Relaxation rate of a facilitated spin chain

In equilibrium the sites of an infinite chain independently hold 0 or 1, with probabilities 1/5 and 4/5. Site i is redrawn at rate 1 if at least one of the sets {i + 2, i + 3} and {i − 1, i + 1, i + 2} holds only 1's, and is frozen otherwise. Bound the generator's gap Δ.

All bounds are rounded outwards (lower ones down, upper ones up). The percentage width comes from the printed bounds.

Minus the generator is H = Σhᵢ, where hᵢ = g(1 − average over site i), and the rate g depends on the context, which is written with a dot for that site. A site with 111 on its right is always mobile, so that string can spread to free any site, and only constants are invariant.

On 2 free sites (in parentheses) between fixed ones, the nonzero blocks of H are
0(00,01)011 (and 5 more with this spectrum): [[4,−4], [−1,1]]/5, eigenvalues 0, 1
0(00,01,10,11)110 (and 1 more with this spectrum): [[4,0,−4,0], [0,4,0,−4], [−1,0,5,−4], [0,−1,−1,2]]/5, characteristic polynomial x(x − 1)(5x² − 10x + 4), eigenvalues 0, (5 − √5)/5, 1, (5 + √5)/5
0(00,01,10,11)111 (and 1 more with this spectrum): [[8,−4,−4,0], [−1,5,0,−4], [−1,0,5,−4], [0,−1,−1,2]]/5, eigenvalues 0, 1 (×2), 2

On 3 free sites, the slowest blocks of H are
0(000,001,010,011,100,101,110,111)110 (and 1 more with this spectrum): [[4,0,−4,0,0,0,0,0], [0,8,0,−4,0,−4,0,0], [−1,0,5,−4,0,0,0,0], [0,−1,−1,6,0,0,0,−4], [0,0,0,0,4,0,−4,0], [0,−1,0,0,0,5,0,−4], [0,0,0,0,−1,0,5,−4], [0,0,0,−1,0,−1,−1,3]]/5, characteristic polynomial x(x − 1)²(5x² − 10x + 4)(25x³ − 100x² + 115x − 32), eigenvalues 0, 0.409, (5 − √5)/5, 1 (×2), (5 + √5)/5, …
0(000,001,010,011,100,101,110,111)111 (and 1 more with this spectrum): [[8,−4,−4,0,0,0,0,0], [−1,9,0,−4,0,−4,0,0], [−1,0,5,−4,0,0,0,0], [0,−1,−1,6,0,0,0,−4], [0,0,0,0,8,−4,−4,0], [0,−1,0,0,−1,6,0,−4], [0,0,0,0,−1,0,5,−4], [0,0,0,−1,0,−1,−1,3]]/5, characteristic polynomial x(x − 1)²(x − 2)(5x² − 10x + 4)(5x² − 20x + 19), eigenvalues 0, (5 − √5)/5, 1 (×2), (5 + √5)/5, (10 − √5)/5, …

Upper bounds. A test function Σₓe^(ikx)uₓ gives Δ ≤ f/S, its Dirichlet form over its variance, per site. Below, [w] is 1 where the string w occurs and 0 elsewhere. For u = [101010] at k = π, f sums probability × rate × |change|² over one direction of each move that contributes: 1010(1→0)011 1024/390625 × 1/5 × 1; 10101(1→0)011 4096/1953125 × 1/5 × 1; 10101(1→0)11 4096/390625 × 1/5 × 1. S is the Fourier sum of the covariances at all distances, and both come from unrounded values. The best few distinct bounds from each length of string, with k the best multiple of π/2 or π/3 for each u:
u | mean | covariance at distance 0, 1, … | k | S | f | Δ ≤
[0] | 1/5 | 4/25 | 0 | 4/25 | 1856/15625 | 464/625
[01] | 4/25 | 84/625, −16/625 | π | 116/625 | 2368/15625 | 592/725
[11] | 16/25 | 144/625, 64/625 | 0 | 272/625 | 5632/15625 | 352/425
[010] | 4/125 | 484/15625, −16/15625, 64/15625 | π | 644/15625 | 1856/78125 | 464/805
[110] | 16/125 | 0.112, −256/15625, −256/15625 | π/2 | 2256/15625 | 7424/78125 | 464/705
[1010] | 16/625 | 0.0249, −0.000655, 0.00344, −0.000655 | π | 13456/390625 | 7424/390625 | 16/29
[01010] | 16/3125 | 0.00509, −0.0000262, 0.000793, −0.0000262, … | π | 0.00699 | 0.00380 | 0.544
[101010] | 64/15625 | 0.00408, −0.0000168, 0.000639, −0.0000168, … | π | 1375296/244140625 | 29696/9765625 | 400/741
Optimizing u on 2, 3, 7, 9 sites (2, 4, 64, 256 parameters, 0.2 s) gives Δ ≤ 0.727, 0.450, 0.287, 0.257 at k = 0.

Lower bounds. Let εₘ be the least nonzero level of m consecutive terms with the worst fixed boundary. Terms more than 3 apart commute, so their products are ≥ 0, and ‖h‖ ≤ 1. Squaring the block and adding its translates, as Knabe did, then gives Δ ≥ (mεₘ − 3²)/(m − 3), which no length below makes positive. More flexibly, a semidefinite program makes Σᵢⱼhᵢhⱼ/(m − |i − j|) − γΣhᵢ/m + Y⊗1 − 1⊗Y ≥ 0 on the block, where Y acts on the excited states of m − 1 terms, within each class of strings that they connect. Over all translates Y cancels and only distant products are missing, so H² ≥ γH and Δ ≥ γ.
m | largest matrix | εₘ ≥ | that boundary | unknowns in Y | γ | seconds
4 | 16 | 0.3756 | 0…110 | 151 | fails (≈ −0.022) | 0.05
5 | 32 | 0.3034 | 0…011 | 697 | 0.126 | 0.3
6 | 64 | 0.2902 | 0…110 | 2960 | 0.160 | 8
7 | 128 | 0.2674 | 0…011 | – | not run | 0.05
8 | 256 | 0.2553 | 0…011 | – | not run | 0.3

What mattered at m = 5. Each version of that inequality is limited by a worst block state (uncertified), whose products at distance 0, 1, … add up to about the best γ, in units of its energy. With Y = 0 it has 48, ≈0, 13, 39, ≈0% of its energy on successive terms (averaged over degenerate states), whereas Y forces equal shares.
version | % of its energy in the leading contexts | products by distance | γ
Y = 0 | 0·111: 39, 1·110: 39, 0·011: 11, 1·111: 6, the rest: 5 | 1.000, −0.065, −0.280, −0.967, ≈0 | none
no products beyond distance 3 | 1·111: 52, 1·011: 18, 0·111: 14, 1·110: 12, the rest: 4 | 1.0000, −0.0485, −0.7336, −0.1932 | 0.0247
full | 1·111: 49, 1·011: 21, 0·111: 13, 1·110: 13, the rest: 4 | 1.000, −0.005, −0.650, −0.247, 0.030 | 0.126

So 0.160 ≤ Δ ≤ 0.257, a width of 38% of the upper bound.